Three proposed lower bounds for three attracting masses, 2, 2 and 3

In the 3D continuum (ħ = 1), three particles with masses 2, 2 and 3 have
H = p₁²/4 + p₂²/4 + p₃²/6 − 2/r₁₂ − 5/r₁₃ − 5/r₂₃.
E is the bottom of the spectrum at zero total momentum, with no exchange symmetry imposed.
Test these claims.
(a) The local energy of exp(−r₁₂ − 3r₁₃ − 3r₂₃) is at least its value for a large triangle, where the 1/r terms vanish and no cosine exceeds 1: E ≥ (−2 − 15 − 15 − 6 − 6 − 12)/4.
(b) The local energy of exp(−2r₁₂ − 6r₁₃ − 6r₂₃) is −32 − 6·cos θ₁ − 6·cos θ₂ − 12·cos θ₃, with θᵢ the angle at i. A triangle's cosines sum to at most 3/2, at 60°, so E ≥ −32 − (6 + 6 + 12)/2.
(c) With reduced masses 1, 1.2 and 1.2, no pair can lie below its own ground state, so E ≥ −2 − 15 − 15.

Final and intermediate bounds are rounded outwards (lower ones down, upper ones up), with their coefficients rounded in the safe direction. The gap comes from the printed bounds.

1. A trial state. Any state's mean energy bounds E from above. Put r₁₂ = x + y, r₁₃ = x + z, r₂₃ = y + z, with volume r₁₂r₁₃r₂₃ dx dy dz. For the weight exp(−αx − βy − γz), let Π = αβγ. In units of 1/Π³, the overlap (the integral of 1) is 2(α + β + γ)(αβ + αγ + βγ) − 4Π, and the integral of 1/r₁₂ is 2α²β² + (α + β + γ)Π. By parts, ψ = e^(−F) has ⟨p²⟩ = ⟨∇²F⟩/2. Take ψ = exp(−r₁₂/2 − r₁₃ − r₂₃).
ψ² has (α, β, γ) = (3, 3, 4), Π = 36 and overlap 2·10·33 − 4·36 = 516. 1/r₁₂ gives 2·9² + 360 = 522, 1/r₁₃ gives 2·12² + 360 = 648 and 1/r₂₃ gives 2·12² + 360 = 648.
Then p₁² gives (1/2)·522 + 648 = 909, p₂² gives (1/2)·522 + 648 = 909 and p₃² gives 648 + 648 = 1296. The kinetic energy is (1/4)·909 + (1/4)·909 + (1/6)·1296 = 1341/2 and the net attraction is 2·522 + 5·648 + 5·648 = 7524.
Multiplying the exponents by λ gives ⟨H⟩ ≤ 1.2995λ² − 14.581λ. At λ ≈ 5.610, E ≤ −14.581²/(4·1.2995) ≤ −40.90.

2. A bound that holds. Each of these momenta is conjugate to its pair's separation, and is squared using p₁ + p₂ + p₃ = 0:
k₁₂ = p₁/2 − p₂/2, k₁₂² = p₁²/2 + p₂²/2 − p₃²/4
k₁₃ = 0.7p₁ − 0.3p₃, k₁₃² = 0.7p₁² − 0.21p₂² + 0.3p₃²
k₂₃ = 0.7p₂ − 0.3p₃, k₂₃² = −0.21p₁² + 0.7p₂² + 0.3p₃²
The kinetic energy is at least 0.162k₁₂² + 0.344k₁₃² + 0.344k₂₃², term by term:
p₁²: (1/2)·0.162 + 0.7·0.344 − 0.21·0.344 ≤ 1/4
p₂²: (1/2)·0.162 − 0.21·0.344 + 0.7·0.344 ≤ 1/4
p₃²: −(1/4)·0.162 + 0.3·0.344 + 0.3·0.344 ≤ 1/6
As ak² − g/r ≥ −g²/(4a), E ≥ −(4/0.162 + 2·25/0.344)/4 ≥ −42.52.

3. The claims.
(a) comes to −14, and is false: the trial state lies at least 26.9 below it. Those exponents are half the cusp values, so −1/r₁₂ − 5/(2r₁₃) − 5/(2r₂₃) is left over and the local energy has no lower bound.
(b) comes to −44. That's true, as E ≥ −42.52, but the argument fails. With unequal weights the equilateral triangle isn't the worst: the cosine terms reach (12·6/6 + 12·6/6 + 6·6/12)/2 = 13.5, not 12.
(c) comes to −32, and is false: the trial state lies at least 8.9 below it. At zero total momentum the pairs' kinetic energies add up to the total only with the weights (mᵢ + mⱼ)/7, which are 4/7, 5/7 and 5/7.

Result: −42.52 ≤ E ≤ −40.90. The gap is 4.0% of the trial state's total binding, 40.90.